Cutting 9,10-anthraquinodimethane into fragments: lower bounds in the Hubbard model

The molecule is C₁₆H₁₂, with the SMILES C=C1C2=CC=CC=C2C(=C)C2=CC=CC=C12. Its 16 carbons, numbered in that order, have one π orbital each, and the 18 bonds are 1–2–…–10, 11–12–13–14–15–16, 2–16, 3–8, 9–11 and 11–16. The Hamiltonian is H = −t Σ hᵢⱼ + U Σ nᵢ↑nᵢ↓, where hᵢⱼ = Σσ (c†ᵢσ cⱼσ + h.c.) hops along a bond. Here t = 1 and U = 2, so energies are in units of t.

We bound E₀, the lowest energy of this finite lattice model with 16 π electrons, using interacting pieces of at most six atoms.

Bounds are rounded outwards (lower ones down, upper ones up), unless marked “about”. Gaps and percentages come from the printed numbers.

From above, the best determinant found, which breaks spin symmetry with |n↑ − n↓| up to 0.50, gives −13.711 and a matrix-product state of bond dimension 200 gives E₀ ≤ −14.802, with a hopping energy of −20.6. For a lower bound, put xᵢ = nᵢ − 1 and qᵢ = xᵢ²/2. Since Σxᵢ = 0, the on-site terms equal 2Σqᵢ. If H is cut into pieces, E₀ is at least the sum of their lowest eigenvalues, each taken over all electron numbers N and spins S (Anderson's bound).

Start with the stars (an atom and its neighbours). A piece that lies inside a larger one is dropped. Each term is shared equally among those of the 14 pieces that contain it. Like pieces share a row.

piece | how many | N, S | energy ≥
−h₁₂ − (1/2)(h₂₃ + h₂,₁₆) + 2q₁ + (2/3)q₂ + (1/2)(q₃ + q₁₆) | 2 | 4, 1 | −1.8605
−(1/2)(h₂₃ + h₃₄ + h₃₈) + (2/3)(q₂ + q₄) + (1/2)(q₃ + q₈) | 4 | 4, 1 | −1.3877
−(1/2)(h₃₄ + h₄₅) + (1/2)q₃ + (2/3)(q₄ + q₅) | 4 | 3, 1/2 | −1.0743
−(1/2)(h₄₅ + h₅₆) + (2/3)(q₄ + q₅ + q₆) | 4 | 3, 1/2 | −1.0513

So E₀ ≥ −2×1.8605 − 4×1.3877 − 4×1.0743 − 4×1.0513 = −17.7742. The pieces' ground states disagree: ⟨h₃₄⟩ is 1.11 in {2, 3, 4, 8} but 1.41 in {3, 4, 5} (the symmetry-averaged trial state has 1.18), and ⟨q₃⟩ is 0.069 in {1, 2, 3, 16} but 0.218 in {2, 3, 4, 8} (the trial state has 0.194). Moving a little of a term to the piece where it contributes the higher energy raises the sum.

The next table tunes the shares, then adds a free-electron piece that spans the whole graph (its minimum is −Σ|one-electron levels|), and then lets overlapping pieces trade terms Sᵢ·Sⱼ, xᵢxⱼ and longer hops that cancel in the sum. A linking piece is a bond that those rings miss, with its neighbours if that makes at most six.

pieces | how many | atoms in each | equal | tuned | free piece | trades | gap/hopping energy | seconds
bonds | 18 | 2 | −28.93 | −28.88 | −19.57 | −19.57 | 23% | 1
stars | 14 | 3–4 | −17.78 | −16.50 | −16.46 | −16.45 | 8.0% | 1.4
connected triples | 26 | 3 | −19.90 | −18.82 | −17.33 | −17.27 | 12% | 2.4
hexagons with linking pieces | 5 | 4–6 | −17.21 | −16.42 | −16.04 | −15.99 | 5.8% | 11
connected sets of four | 44 | 4 | −20.25 | −16.36 | −16.31 | −15.78 | 4.7% | 9.3
bonds with all their neighbours | 16 | 4–6 | −17.99 | −16.20 | −16.15 | −15.41 | 3.0% | 19

For the bonds with all their neighbours, the three steps remove 56%, 2% and 23% of the equal shares' gap. The connected sets of four end above the hexagons with linking pieces, although the latter have up to six atoms. Without the free piece, the tuned bonds do worse than simply dropping U, which gives about −21.68.

Here is a whole certificate on the hexagons with linking pieces, with the shares from the column “trades” rounded. Copies are images under the symmetries of H. A piece's slack is its mean in the symmetry-averaged trial state less its bound.

piece | copies | N, S | energy ≥ | slack
−0.9h₁₂ − 0.55(h₂₃ + h₂,₁₆) + 2q₁ + 1.95q₂ + 0.1(q₃ + q₁₆) + 0.05(S₂·S₃ + S₂·S₁₆) + 0.15S₃·S₁₆ | 2 | 4, 1 | −1.625 | 0.112
−0.05(h₂₃ + h₂,₁₆ + h₃₈ + h₈₉ + h₉,₁₁ + h₁₁,₁₆) + 0.05(q₂ + q₉) + 0.15(q₃ + q₈ + q₁₁ + q₁₆) − 0.05(S₂·S₃ + S₂·S₁₆ + S₈·S₉ + S₉·S₁₁) − 0.15(S₃·S₁₆ + S₈·S₁₁) | 1 | 6, 0 | −0.234 | 0.121
−0.7(h₃₄ + h₇₈) − 0.1(h₃₆ + h₅₈) − 0.4h₃₈ − 0.95(h₄₅ + h₆₇) − 0.05h₄₇ − h₅₆ + 1.75(q₃ + q₈) + 2(q₄ + q₅ + q₆ + q₇) | 2 | 6, 0 | −3.765 | 0.270
−0.1(h₁₂ + h₉,₁₀) − 0.4(h₂₃ + h₂,₁₆ + h₈₉ + h₉,₁₁) − 0.3(h₃₄ + h₇₈ + h₁₁,₁₂ + h₁₅,₁₆) + 0.1(h₃₆ + h₅₈ + h₁₁,₁₄ + h₁₃,₁₆) − 0.55(h₃₈ + h₁₁,₁₆) − 0.05(h₄₅ + h₆₇ + h₁₂,₁₃ + h₁₄,₁₅) + 0.05(h₄₇ + h₁₂,₁₅) | 1 | free | −5.008 | 0.336

So E₀ ≥ −2×1.625 − 0.234 − 2×3.765 − 5.008 = −16.022. The slacks of all copies add up to 1.221, which is this certificate's gap up to rounding, and 44% of that lies in the piece on {3, 4, 5, 6, 7, 8} and its image. The best entry in the table of all the cuts gives −15.41 ≤ E₀ ≤ −14.802.